An off-centre donor in a flat parabolic wire and a perpendicular magnetic field

The confinement has ω_x = 0.5, and B = 1 lies along z. In effective atomic units and without spin, H = ½(p + A)² + 0.125(x − 1)² − 1/r, with A = (0, x). Enclose E, the lowest level, in the 2D continuum.

Bounds, including intermediate ones, are rounded outwards (lower ones down, upper ones up). Gaps and percentages come from the printed numbers.

Expanded, H = H₀ − 1/r with H₀ = ½p² + 0.625x² − 0.25x + x p_y + 0.125. Its normal modes have Ω⁴ − 1.25Ω² = 0, or Ω = 0 and 1.118. So its spectrum starts at E₀ ≈ 0.5590.

By the diamagnetic inequality, 0.4975(p + A)² − 1/r ≥ −2/0.995. The rest of H is at least 0.017, so E ≥ −1.994. Giving 0.09p² to the attraction puts its level n = 1/2 at −2/0.18. Then H₀ − 0.09p² has Ω⁴ − 1.025Ω² = 0, or Ω = 0 and 1.012; and a classical minimum of −0.9, so it's at least −0.394. Together, E ≥ −11.506. From above, the trial function e^(−λr) with n, m = 1/2, 0 has ⟨H⟩ = 0.5λ² − 2λ + 0.125 + 0.46875/λ², and λ = 2.1 gives E ≤ −1.763.

To prove E ≥ ε, show that H − ε has no negative eigenvalue. For a share t of the kinetic energy, write H − ε = [t(p² + λ²)/2 − 1/r] + W. The bracket is diagonal in the Sturmians, which are Coulomb functions with the common exponent λ and ⟨1/r⟩ = 1. Its entries are tλn − 1, with n = radial nodes + |m| + ½, so only the first few are negative. If W ≥ 0, then W ≥ WP(PWP)⁻¹PW for any projector P (Aronszajn), and with P on a few Sturmians that leaves a finite matrix. For one function φ, with w = ⟨s, Wφ⟩ on each Sturmian s, the determinant changes sign, so that one negative eigenvalue is lifted, if ⟨φ, Wφ⟩ + Σw²/(tλn − 1) < 0. Sturmians left out of a table have w = 0.

Take t = 0.18, λ = 6 and ε = −3.7. Then H₀ − 0.09p² has Ω⁴ − 1.025Ω² = 0, or Ω = 0 and 1.01242; and a classical minimum of −0.9, so it's at least −0.39379. That is at least ε + tλ²/2 = −0.46, so W ≥ 0. For the single Sturmian φ with n, m = 1/2, 0,
  Wφ = [2.46/r − 14.175 + 0.625x² − 0.25x + x p_y]φ.
The table has each operator's element between s and φ at λ = 1. By scaling, w is their sum with the weights −14.175/6 = −2.3625, 0.625/6³ ≈ 0.0028935, −0.25/6² ≈ −0.0069444 and 1/6 ≈ 0.16667, plus 2.46 for s = φ.
s (n, m) | overlap | x² | x | x p_y | w | tλn − 1 | w²/(tλn − 1)
1/2, 0 | 1/2 | 3/8 | 0 | 0 | 1.280 | −0.46 | −3.562
3/2, 0 | −1/2 | −9/8 | 0 | 0 | 1.178 | 0.62 | 2.238
3/2, 1 | 0 | 0 | 3√2/8 | 0 | −0.003683 | 0.62 | 2.2e-5
3/2, −1 | 0 | 0 | 3√2/8 | 0 | −0.003683 | 0.62 | 2.2e-5
5/2, 0 | 0 | 9/8 | 0 | 0 | 0.003255 | 1.7 | 6.2e-6
5/2, 1 | 0 | 0 | −√6/8 | 0 | 0.002126 | 1.7 | 2.7e-6
5/2, −1 | 0 | 0 | −√6/8 | 0 | 0.002126 | 1.7 | 2.7e-6
5/2, 2 | 0 | 5√6/16 | 0 | √6/8 | 0.05325 | 1.7 | 0.0017
5/2, −2 | 0 | 5√6/16 | 0 | −√6/8 | −0.04882 | 1.7 | 0.0014
7/2, 0 | 0 | −3/8 | 0 | 0 | −0.001085 | 2.78 | 4.2e-7
7/2, 2 | 0 | −√30/16 | 0 | 0 | −9.905e-4 | 2.78 | 3.5e-7
7/2, −2 | 0 | −√30/16 | 0 | 0 | −9.905e-4 | 2.78 | 3.5e-7
The last column and ⟨φ, Wφ⟩ = 1.280 add up to −0.041 < 0. That lifts the bracket's only negative entry, so E ≥ −3.7.

A mixture φ = Σ c·s does better, at t = 0.16, λ = 5 and ε = −1.98. Then H₀ − 0.08p² has Ω⁴ − 1.05Ω² = 0, or Ω = 0 and 1.024695; and a classical minimum of −0.4, so it's at least 0.11234. That covers ε + tλ²/2 = 0.02. With ⟨X⟩ for ⟨s, Xφ⟩ at λ = 5,
  w = ⟨s, Wφ⟩ = 4.2·n·c − 10.395⟨1⟩ + 0.625⟨x²⟩ − 0.25⟨x⟩ + ⟨x p_y⟩.
s (n, m) | c | ⟨1⟩ | ⟨x²⟩ | ⟨x⟩ | ⟨x p_y⟩ | w | tλn − 1 | w²/(tλn − 1)
1/2, 0 | 20 | 2.700 | 0.1410 | 0 | 0 | 14.02 | −0.6 | −327.6
3/2, 0 | −7 | −4.500 | −0.5790 | 0 | 0 | 2.316 | 0.2 | 26.82
3/2, 1 | 0 | 0 | 0 | 0.9970 | 0 | −0.2493 | 0.2 | 0.31
3/2, −1 | 0 | 0 | 0 | 0.9970 | 0 | −0.2493 | 0.2 | 0.31
5/2, 0 | 2 | 2.400 | 0.9510 | 0 | 0 | −3.354 | 1 | 11.25
5/2, 1 | 0 | 0 | 0 | −1.2125 | 0 | 0.3031 | 1 | 0.092
5/2, −1 | 0 | 0 | 0 | −1.2125 | 0 | 0.3031 | 1 | 0.092
5/2, 2 | 0 | 0 | 0.4593 | 0 | 2.082 | 2.369 | 1 | 5.612
5/2, −2 | 0 | 0 | 0.4593 | 0 | −2.082 | −1.795 | 1 | 3.222
7/2, 0 | 0 | −0.6000 | −0.7890 | 0 | 0 | 5.744 | 1.8 | 18.33
7/2, 1 | 0 | 0 | 0 | 0.6235 | 0 | −0.1559 | 1.8 | 0.014
7/2, −1 | 0 | 0 | 0 | 0.6235 | 0 | −0.1559 | 1.8 | 0.014
7/2, 2 | 0 | 0 | −0.4847 | 0 | −1.506 | −1.809 | 1.8 | 1.8
7/2, −2 | 0 | 0 | −0.4847 | 0 | 1.506 | 1.203 | 1.8 | 0.80
9/2, 0 | 0 | 0 | 0.3360 | 0 | 0 | 0.2100 | 2.6 | 0.017
9/2, 1 | 0 | 0 | 0 | −0.1342 | 0 | 0.03355 | 2.6 | 4.3e-4
9/2, −1 | 0 | 0 | 0 | −0.1342 | 0 | 0.03355 | 2.6 | 4.3e-4
9/2, 2 | 0 | 0 | 0.2277 | 0 | 0.4743 | 0.6166 | 2.6 | 0.15
9/2, −2 | 0 | 0 | 0.2277 | 0 | −0.4743 | −0.3320 | 2.6 | 0.042
11/2, 0 | 0 | 0 | −0.06000 | 0 | 0 | −0.03750 | 3.4 | 4.1e-4
11/2, 2 | 0 | 0 | −0.04347 | 0 | 0 | −0.02717 | 3.4 | 2.2e-4
11/2, −2 | 0 | 0 | −0.04347 | 0 | 0 | −0.02717 | 3.4 | 2.2e-4
Here Σ cw = 257.5 and the last column sums to −258.7. Their total is negative, so E ≥ −1.98.

Now P takes all Sturmians with n ≤ N. The upper bound is Rayleigh–Ritz's in the same shells, with its own λ, and both are checked in interval arithmetic.
N | functions | λ | t | lower | upper | gap/binding | seconds, given λ
1/2 | 1 | 6.5 | 0.17 | −3.7 | −1.76 | 0.82 | 0.02
3/2 | 4 | 3.5 | 0.18 | −2.17 | −1.771 | 0.17 | 0.02
5/2 | 9 | 2.5 | 0.189 | −1.842 | −1.8096 | 0.014 | 0.02
9/2 | 25 | 3 | 0.18 | −1.8148 | −1.81289 | 8.1e-4 | 0.02
13/2 | 49 | 3 | 0.18 | −1.81320 | −1.813078 | 5.1e-5 | 0.02
19/2 | 100 | 4 | 0.17 | −1.8131016 | −1.81309707 | 1.9e-6 | 0.04
27/2 | 196 | 4 | 0.17 | −1.813097932 | −1.813097883 | 2.1e-8 | 0.1
With E₀ ≈ 0.5590169944, the binding energy obeys 2.372114877 ≤ E₀ − E ≤ 2.372114927, and relative gaps use its lower end. The earlier lower bounds fall short of the best upper one by 7.6% (diamagnetic inequality), 409% (shared kinetic energy), 80% (one-function projection) and 7.0% (mixture).

Perturbation theory from −2 adds 31/128 at first order, and −0.01516 (|m| = 0), −0.005127 (|m| = 1) and −0.05498 (|m| = 2) at second order. Its total, −1.8331, is below the best lower bound by 0.84% of the binding energy.

Keeping only the lowest angular momenta, at N = 13/2 and the same λ, with t searched afresh:
max abs(m) | its weight in ψ at N = 27/2 (uncertified) | lower | upper
0 | 0.9883 | none found | −1.76
1 | 0.0016 | −2.13 | −1.771
2 | 0.0098 | −1.8214 | −1.8116
3 | 6.7e-5 | −1.8203 | −1.8119
4 | 2.0e-4 | −1.81356 | −1.813015

The best Ritz function's moments (uncertified), with the first trial's in brackets, are ⟨1/r⟩ ≈ 4.10 (4.20), ⟨x²⟩ ≈ 0.167 (0.170), ⟨y²⟩ ≈ 0.171 (0.170), ⟨x⟩ ≈ 0.0317 (0) and ⟨L_z⟩ ≈ 0.00131 (0).

Varying a factor on the confining frequencies:
factor | E₀ | binding at least | at most
0.3 | 0.5056 | 2.4476 | 2.4477
0.7 | 0.5297 | 2.4142 | 2.4143
1 | 0.5590 | 2.3721 | 2.3722
1.4 | 0.6103 | 2.2941 | 2.2942

The lowest level of H + gx is concave in g, and its slope is the mean ⟨x⟩. So the chords between lower bounds at ±g and E ≤ −1.813097883 enclose that mean.
g | lower at g | lower at −g | mean ≥ | ≤
0.07 | −1.811198264 | −1.815635088 | 0.0271 | 0.0363
0.007 | −1.812879512 | −1.813322719 | 0.03119 | 0.03212
0.0008 | −1.813072648 | −1.813123299 | 0.03154 | 0.03177